Enclosing the natural occupation numbers of H₂AlNH₂

H₂AlNH₂ has the twofold axis z pointing from Al to N, and its two ends twisted by τ from the planar (yz) form. It has Al–H = 1.58 Å, Al–N = 1.78 Å, N–H′ = 1.02 Å, ∠HAlN = 118°, ∠H′NAl = 125° and τ = 0°. Ĥ is the Coulomb Hamiltonian of 8 electrons (16 more are frozen) in 9 orbitals: 6a₁² 7a₁² 3b₂² 2b₁² of Hartree–Fock (RHF) in cc-pVDZ, and the lowest 5 of the 6 virtual combinations closest to the STO-3G space. Its rounded integrals define a finite-basis problem, not the continuum one. Energies are in mEh, with totals counted from E(RHF) = −298.716 Eh. The Fock levels are 6a₁ −595 (45% on N), 7a₁ −480 (44% on H), 3b₂ −422 (71% on H), 2b₁ −394 (92% on N), 3b₁ 238 (92% on Al), 8a₁ 365 (54% on Al), 9a₁ 516 (53% on Al), 4b₂ 528 (50% on Al) and 10a₁ 662. Percentages are uncertified weights of orbitals on sets of like atoms and, below, of vectors in excitations i → a of the RHF determinant (only the largest are listed).

ψ is the lowest of 1436 ¹A₁ states (in C₂v), and n₁ ≥ … ≥ n₉ are the eigenvalues of its spin-summed one-electron density matrix. Given sharp floors L under its energy and β under the next level, bound them from the energies E and occupations of trial states φ: the normalized Møller–Plesset wavefunctions through a given order. Bounds are rounded outwards. Widths are taken from the printed bounds; other table entries, intermediate steps and diagnostics use unrounded values.

As an exception, sums of occupations come from their rounded bounds. The margin (±) from Weyl's inequality is rounded up.

The second ¹A₁ level (88% 2b₁ → 3b₁), rounded down, is β = 314. A verified Cholesky factorization of Ĥ − β plus a rank-one term proves that only ψ lies below it (this step needs the whole matrix, and is not timed below). A converged Temple bound gives L ≈ −36.2093. By Eckart, the angle between φ and ψ has sin²θ ≤ (E − L)/(β − L). Half of any orbital's occupation is a probability, sin²α, and no measurement separates two states by more than their angle, so α moves by at most θ. By min–max this holds for each n_k.

Order 2 lies 0.79741 above L, so θ ≤ arcsin √(0.79741/350.209) ≈ 0.04774. Its n₅ = 0.0182 has α = 0.0957, so ψ's lies between 2 sin²(0.0957 − θ) and 2 sin²(0.0957 + θ), in [0.004, 0.041]. Its n₄ = 1.9872 has α = 1.4906, so ψ's lies between 2 sin²(1.4906 − θ) and 2 sin²(1.4906 + θ), in [1.967, 1.998]. Weyl's inequality with the trace distance gives only n₅ = 0.0182 ± 0.0955, which does not even prove it positive. The last column divides by the uncertified true n₅ = 0.0242.
φ | dimension | ms to find φ | E − L | θ ≤ | true θ (uncertified) | n₄ of φ | of ψ | n₅ of φ | of ψ | width/n₅
RHF | 1 | <0.1 | 36.2 | 0.328 | 0.18 | 2 | [1.793, 2] | 0 | [0, 0.207] | 8.6
order 1 | 78 | 3 | 4.56 | 0.115 | 0.073 | 1.9917 | [1.936, 2] | 0.0108 | [0, 0.070] | 2.9
order 2 | 751 | 5 | 0.797 | 0.0478 | 0.032 | 1.9872 | [1.967, 1.998] | 0.0182 | [0.004, 0.041] | 1.5
order 3 | 1380 | 8 | 0.170 | 0.0221 | 0.016 | 1.9850 | [1.976, 1.992] | 0.0218 | [0.013, 0.032] | 0.79
order 4 | 1436 | 12 | 0.0407 | 0.0108 | 0.0079 | 1.9839 | [1.9797, 1.9875] | 0.0232 | [0.0187, 0.0281] | 0.39
order 6 | 1436 | 20 | 0.00274 | 0.00280 | 0.0021 | 1.9832 | [1.9821, 1.9842] | 0.0240 | [0.0227, 0.0253] | 0.11
order 8 | 1436 | 28 | 0.000198 | 0.000753 | 0.00056 | 1.9830 | [1.98275, 1.98332] | 0.0241 | [0.02380, 0.02447] | 0.028

With order 8's θ ≤ 0.000753:
occupation | φ's natural orbital | in φ | α | in ψ
n₁ | 100% 2b₁ | 1.98886 | 1.49608 | [1.98863, 1.98908]
n₂ | 100% 6a₁ | 1.98671 | 1.48919 | [1.98646, 1.98696]
n₃ | 100% 7a₁ | 1.98367 | 1.48031 | [1.98339, 1.98394]
n₄ | 100% 3b₂ | 1.98304 | 1.47857 | [1.98275, 1.98332]
n₅ | 92% 8a₁ | 0.02414 | 0.11008 | [0.02380, 0.02447]
n₆ | 100% 3b₁ | 0.01160 | 0.07624 | [0.01137, 0.01184]
n₇ | 69% 10a₁ | 0.01070 | 0.07319 | [0.01047, 0.01092]
n₈ | 100% 4b₂ | 0.00859 | 0.06559 | [0.00839, 0.00879]
n₉ | 64% 9a₁ | 0.00271 | 0.03679 | [0.00259, 0.00282]

The weak occupations, from n₅ on, add up to [0.0566, 0.0589], while 8 less the others gives [0.0567, 0.0588]. Between 0.02 and 1.98, a common rule for choosing active orbitals, lies n₅, and provably no others. Lowering L by 0.1 would widen n₅ to [0.017, 0.033], by 1 to [0.006, 0.053] and by 10 to [0, 0.151].

Varying Al–N, with new orbitals, order 8 gives:
Al–N | E − L | β − L | θ ≤ | n₄ of φ | of ψ | n₅ of φ | of ψ
1.50 Å | 6.32×10⁻⁵ | 431 | 0.000384 | 1.9865 (7a₁) | [1.98635, 1.98661] | 0.0196 (8a₁) | [0.01940, 0.01972]
1.78 Å | 0.000198 | 350 | 0.000753 | 1.9830 (3b₂) | [1.98275, 1.98332] | 0.0241 (8a₁) | [0.02380, 0.02447]
2.10 Å | 0.000808 | 277 | 0.00171 | 1.9779 (3b₂) | [1.9771, 1.9787] | 0.0318 (8a₁) | [0.0309, 0.0328]

So n₅ rises at each step from 1.50 Å to 2.10 Å.